The ground-state spin of Fe₁₀ as a ring of 9 with one edge capped

All 10 sites are Fe³⁺ (s = 5/2). H = Σ J Sᵢ·Sⱼ over 11 bonds (model values, cm⁻¹):
J = 60 on 1–10, 2–3, 2–10, 3–4, 4–5, 5–6, 6–7
J = 50 on 1–9, 8–9
J = 40 on 1–2, 7–8
Without diagonalizing, which total spin from 0 to 25 has the least energy E(S)? M is the total Sᶻ.

Bounds, including those in the coupled state's steps, are rounded outwards (lower ones down, upper ones up) unless marked “about”. Differences and the percentage come from the printed bounds.

Lieb–Mattis fails on the loop 1–2–10–1, with its 3 antiferromagnetic bonds. A best collinear state turns 3, 5, 7, 9, 10 down and frustrates 1–2, for an energy −3750 + 2×250 = −3250 and |M| = 0.

S(A) sums the spins on the sites A, and a ⊗ b → c gives the sizes of two spins and of their sum. In a coupled state Sᵢ acts as gᵢS(A) (projection theorem), with g = 1 at first. Joining A to B adds the energy K times the product S(A)·S(B), where K = Σ J gᵢgⱼ over the bonds between them:
  Align S(1,8) to 5: g = 1/2.
  Align S(3,10) to 5: g = 1/2.
  S(1,8) with S₉, 5 ⊗ 5/2 → 5/2: product (8.75 − 30 − 8.75)/2 = −15, K = 2×50×(1/2) = 50, energy −750; g scales by (30 − 15)/8.75 = 12/7 and −5/7.
  S(1,8,9) with S₆, 5/2 ⊗ 5/2 → 5: product (30 − 8.75 − 8.75)/2 = 6.25, K = 0, energy 0; g scales by 1/2 and 1/2.
  S(1,6,8,9) with S₇, 5 ⊗ 5/2 → 5/2: product (8.75 − 30 − 8.75)/2 = −15, K = 60×(1/2) + 40×(3/7) = 330/7, energy −4950/7; g scales by (30 − 15)/8.75 = 12/7 and −5/7.
  S(1,6,7,8,9) with S₄, 5/2 ⊗ 5/2 → 5: product (30 − 8.75 − 8.75)/2 = 6.25, K = 0, energy 0; g scales by 1/2 and 1/2.
  S₂ with S(3,10), 5/2 ⊗ 5 → 5/2: product (8.75 − 8.75 − 30)/2 = −15, K = 2×60×(1/2) = 60, energy −900; g scales by (8.75 − 15)/8.75 = −5/7 and 12/7.
  S(1,4,6,7,8,9) with S(2,3,10), 5 ⊗ 5/2 → 5/2: product (8.75 − 30 − 8.75)/2 = −15, K = 40×(−5/7)×(18/49) + 60×(18/49)×(6/7) + 60×(1/2)×(6/7) = 11700/343, energy < −511.66; g scales by (30 − 15)/8.75 = 12/7 and −5/7.
  S(1,2,3,4,6…10) with S₅, 5/2 ⊗ 5/2 → 0: product (0 − 8.75 − 8.75)/2 = −8.75, K = 60×(6/7) + 60×(36/49) = 4680/49, energy −5850/7.
So min E ≤ −750 − 4950/7 − 900 − 511.66 − 5850/7 < −3704.5, with S = 0. A matrix-product state certifies E(0) ≤ −3843.9. Any sector with a lower bound above that is out.

Split H − 240M into solvable pieces, whose minima add up to a lower bound. M′ is a piece's own M:
  35 S₁·S₉ − 68M′ is least at 5/2 ⊗ 5/2 → 1: 35×(−7.75) − 68×1 = −339.25
  5 S₁·S₁₀ − 15M′ is least at 5/2 ⊗ 5/2 → 2: 5×(−5.75) − 15×2 = −58.75
  45 S₂·S₃ − 67M′ is least at 5/2 ⊗ 5/2 → 1: 45×(−7.75) − 67×1 = −415.75
  5 S₂·S₁₀ − 15M′ is least at 5/2 ⊗ 5/2 → 2: 5×(−5.75) − 15×2 = −58.75
  60 S₃·S₄ − 120M′ is least at 5/2 ⊗ 5/2 → 1: 60×(−7.75) − 120×1 = −585
  60 S₄·S₅ − 120M′ is least at 5/2 ⊗ 5/2 → 1: 60×(−7.75) − 120×1 = −585
  60 S₅·S₆ − 120M′ is least at 5/2 ⊗ 5/2 → 1: 60×(−7.75) − 120×1 = −585
  60 S₆·S₇ − 120M′ is least at 5/2 ⊗ 5/2 → 1: 60×(−7.75) − 120×1 = −585
  40 S₇·S₈ − 120M′ is least at 5/2 ⊗ 5/2 → 2: 40×(−5.75) − 120×2 = −470
  50 S₈·S₉ − 120M′ is least at 5/2 ⊗ 5/2 → 2: 50×(−5.75) − 120×2 = −527.5
  15 S₁·S(9,10) − 52M′ is least at 5/2 ⊗ 5 → 5/2: 15×(−15) − 52×(5/2) = −355
  15 S₂·S(3,10) − 53M′ is least at 5/2 ⊗ 5 → 7/2: 15×(−11.5) − 53×(7/2) = −358
  20 S(1,2,10)² − 105M′ is least at spin 5/2: 20×8.75 − 105×(5/2) = −87.5
Bonds in several pieces get their full J: 35 + 15 = 50 on 1–9; 40 + 15 + 5 = 60 on 1–10, 2–10; 45 + 15 = 60 on 2–3. The pieces' fields total 105 + 68 + 52 + 15 = 240 on 1; 105 + 67 + 53 + 15 = 240 on 2; 120 + 67 + 53 = 240 on 3; 2×120 = 240 on 4…8; 120 + 68 + 52 = 240 on 9; 105 + 53 + 52 + 2×15 = 240 on 10. Subtract the squares' s(s+1) terms, 525. The sum is −339.25 − 58.75 − 415.75 − 58.75 − 585 − 585 − 585 − 585 − 470 − 527.5 − 355 − 358 − 87.5 − 525 = −5535.5, so at M = S, E(S) ≥ −5535.5 + 240S. That reaches −3843.9 at S ≈ 7.05, and excludes S ≥ 8.

A moment bound minimizes ⟨H⟩ requiring only ⟨O†O⟩ ≥ 0 for spin polynomials O of a given degree (at degree 3, scalars and vectors on connected sites), and that S² acts as S(S+1) in the moments used. Optimality adds two facts about a sector's lowest state: ⟨[H, Sᵢ·Sⱼ×Sₖ]⟩ = 0, and ⟨[O, [H, O]]⟩ ≥ 0 for O = Σ c Sᵢ·Sⱼ. Certified bounds on E(S) (costs are for S = 0), with a dash where one wasn't run:
S | multiplets | degree 1 (45 moments, <0.1 s) ≥ | degree 2 (1080, 2 s) ≥ | + optimality (1080, 3 s) ≥ | + degree 3 (2488, 14 s) ≥ | trial ≤
0 | 70,146 | −4550.1 | −3860.6 | −3856.1 | −3846.7 | −3843.9
1 | 204,050 | −4534.9 | −3839.5 | −3834.4 | −3824.5 | −3819.2
2 | 319,725 | −4490.7 | −3794.3 | – | – | –
3 | 407,925 | −4424.4 | −3725.4 | – | – | –
4 | 463,155 | −4336.0 | −3632.8 | – | – | –
5 | 484,155 | −4225.5 | −3516.6 | – | – | –
6 | 473,670 | −4092.9 | −3376.7 | – | – | –
7 | 437,590 | −3938.1 | −3213.2 | – | – | –
The spins not listed are already excluded.

Degree 1 removes none; degree 2 removes S = 1 to 7. E(0) is enclosed to 2.8 cm⁻¹ (0.073% of 3843.9). So the ground state has S = 0, as the collinear state suggests. The lowest level of another spin lies between −3824.5 + 3843.9 = 19.4 and −3819.2 + 3846.7 = 27.5 cm⁻¹ higher. In H − hM, no higher spin crosses before h = 19.4 cm⁻¹, about 21 T at g = 2 (0.9337 cm⁻¹ per tesla).

Uncertified ⟨Sᵢ·Sⱼ⟩ at S = 0 in the last relaxation (trial state in brackets): 4.33 (4.40) on 1–2, −7.42 (−7.43) on 1–9, −6.95 (−6.96) on 1–10, −7.49 (−7.49) on 2–3, −6.79 (−6.80) on 2–10, −7.11 (−7.11) on 3–4, −7.26 (−7.25) on 4–5, −7.16 (−7.16) on 5–6, −7.35 (−7.35) on 6–7, −7.02 (−7.01) on 7–8, −7.23 (−7.23) on 8–9.